14 strictly correlated electrons in a Gaussian cloud with a Gaussian core

In continuous three-dimensional space, 14 electrons have a density ρ that is the sum of a part ∝ exp(−r²), holding 8, and a part ∝ exp(−r²/4), holding 6. Pairs at distance d repel with w = 1/d. V is the least mean repulsion of any plan, a joint distribution of the 14 positions with density ρ.

Bounds on V are rounded outwards (lower ones down, upper ones up), and percentages come from the printed numbers unless stated otherwise. Each ⟨1/r⟩_k is rounded up.

A simple plan puts electron k in the k-th concentric shell of unit charge, in a random direction. By Newton's theorem it sees the inner ones as central charges, so V ≤ Σ(k − 1)⟨1/r⟩_k ≤ 1·1.53 + 2·1.24 + 3·1.06 + 4·0.933 + 5·0.835 + 6·0.753 + 7·0.680 + 8·0.612 + 9·0.546 + 10·0.481 + 11·0.415 + 12·0.349 + 13·0.269 ≤ 51.3.

Upper bounds. The mean number N(r) within r is 1, 2, … at r = 0.566, 0.742, 0.883, 1.01, 1.14, 1.26, 1.40, 1.55, 1.73, 1.95, 2.24, 2.62, 3.19. Cut ρ into 2800 thin shells of equal weight, deal them into 200 equally likely configurations, optimize each one's angles and rotate it at random. Placing electrons at N(r) = t, 1 + t, 2 + t, … for 0 < t < 1 gives V ≤ 44.498, the zigzag t, 2 − t, 2 + t, 4 − t, 4 + t, … gives 44.425, and annealing the deal gives 44.409 (14 s).

Lower bounds. Suppose w ≥ g = u(r) + u(r′) + Σ_{l≤L} K_l(r, r′) P_l(cos θ) at all radii and mutual angles θ, where each kernel K_l is positive semidefinite. Summed over all pairs and self-pairs, its term is a sum of squared multipole moments, which average at least those of ρ (zero for l > 0). So V ≥ 13∫ρu + ½∬ρρK₀ − ½Σ∫ρK_l(r, r). A semidefinite program finds g in 20 radial splines, and interval arithmetic checks it everywhere, lowering it slightly where needed. Gaps to the best plan are relative to its repulsion:
L | unknowns | V ≥ | gap | time | g at r = r′ = 1.4
0 | 210 | 32.921 | 26% | 6 s | 0.357
1 | 420 | 42.224 | 4.9% | 10 s | 0.503 + 0.215 cos θ
2 | 630 | 43.841 | 1.3% | 11 s | 0.548 + 0.281 cos θ + 0.091 P₂
3 | 840 | 44.339 | 0.16% | 12 s | 0.577 + 0.336 cos θ + 0.152 P₂ + 0.050 P₃
4 | 1050 | 44.350 | 0.13% | 16 s | 0.583 + 0.347 cos θ + 0.167 P₂ + 0.061 P₃ + 0.010 P₄
6 | 1470 | 44.354 | 0.12% | 22 s | 0.582 + 0.345 cos θ + 0.164 P₂ + 0.059 P₃ + 0.008 P₄ + 0.001 P₅
Terms of g under 0.0005 in size are left out.

So 44.354 ≤ V ≤ 44.409. What follows is uncertified. In the best plan, multipole fluctuations account for 2% of the unrounded gap (l = 0), 12% (l = 1), 8% (l = 2), 11% (l = 3), 7% (l = 4) and 2% (l = 5). The rest is any other l, w − g on the plan's pairs, and discretization.

The bound's derivative approximates the Kantorovich potential v = δV/δρ; a trap −v would balance the repulsion. The last three columns are averages over the best plan, for an electron at r and for the count within r:
r | N(r) | ρ | v − v(4.2) | r² × outward force | distance to nearest neighbour | count's variance
0.32 | 0.20 | 1.4 | 6.88 | 0.16 | 1.0 | 0.2
0.47 | 0.60 | 1.3 | 6.60 | 0.48 | 1.0 | 0.2
0.75 | 2.05 | 0.94 | 5.90 | 1.58 | 1.1 | 0.7
0.94 | 3.43 | 0.70 | 5.35 | 2.62 | 1.1 | 0.8
1.1 | 4.71 | 0.53 | 4.88 | 3.57 | 1.1 | 0.8
1.3 | 6.27 | 0.35 | 4.30 | 4.74 | 1.2 | 0.6
1.5 | 7.68 | 0.23 | 3.76 | 5.84 | 1.3 | 0.8
1.8 | 9.35 | 0.12 | 3.03 | 7.26 | 1.5 | 1.0
2.1 | 10.56 | 0.062 | 2.41 | 8.39 | 1.7 | 0.5
2.6 | 11.95 | 0.027 | 1.58 | 9.73 | 2.0 | 0.8
3.5 | 13.37 | 0.0063 | 0.546 | 11.12 | 2.7 | 0.2
4.2 | 13.81 | 0.0016 | 0 | 11.68 | 3.2 | 0.2

How closely the rounded series for g follow w at r = r′ = 1.4 (rounded and not yet lowered, they can slightly exceed it):
θ | w | L = 1 | L = 2 | L = 4 | L = 6
15° | 2.736 | 0.711 | 0.901 | 1.124 | 1.116
30° | 1.380 | 0.689 | 0.848 | 1.008 | 1.002
45° | 0.933 | 0.655 | 0.769 | 0.855 | 0.853
60° | 0.714 | 0.611 | 0.677 | 0.706 | 0.706
75° | 0.587 | 0.559 | 0.584 | 0.586 | 0.587
90° | 0.505 | 0.503 | 0.503 | 0.503 | 0.503
105° | 0.450 | 0.447 | 0.439 | 0.449 | 0.448
120° | 0.412 | 0.396 | 0.396 | 0.412 | 0.412
150° | 0.370 | 0.317 | 0.362 | 0.367 | 0.367
180° | 0.357 | 0.288 | 0.358 | 0.352 | 0.349

Each program's dual is a relaxed pair distribution. In any plan 14 + 2⟨Σ_{i<j} P_l(cos θ)⟩ is a mean square, but these distributions need to keep it nonnegative only for l ≤ L:
l | L = 1 | L = 2 | L = 4 | L = 6 | plan
1 | 0.1 | 0.1 | 0.2 | 0.2 | 0.2
2 | −71 | 1.5 | 0.3 | 0.2 | 0.4
3 | 31 | −63 | 5 | 5 | 4
4 | 73 | 79 | 4 | 4 | 6
5 | −7 | 0.8 | 28 | 26 | 27
6 | −27 | 51 | 23 | 32 | 28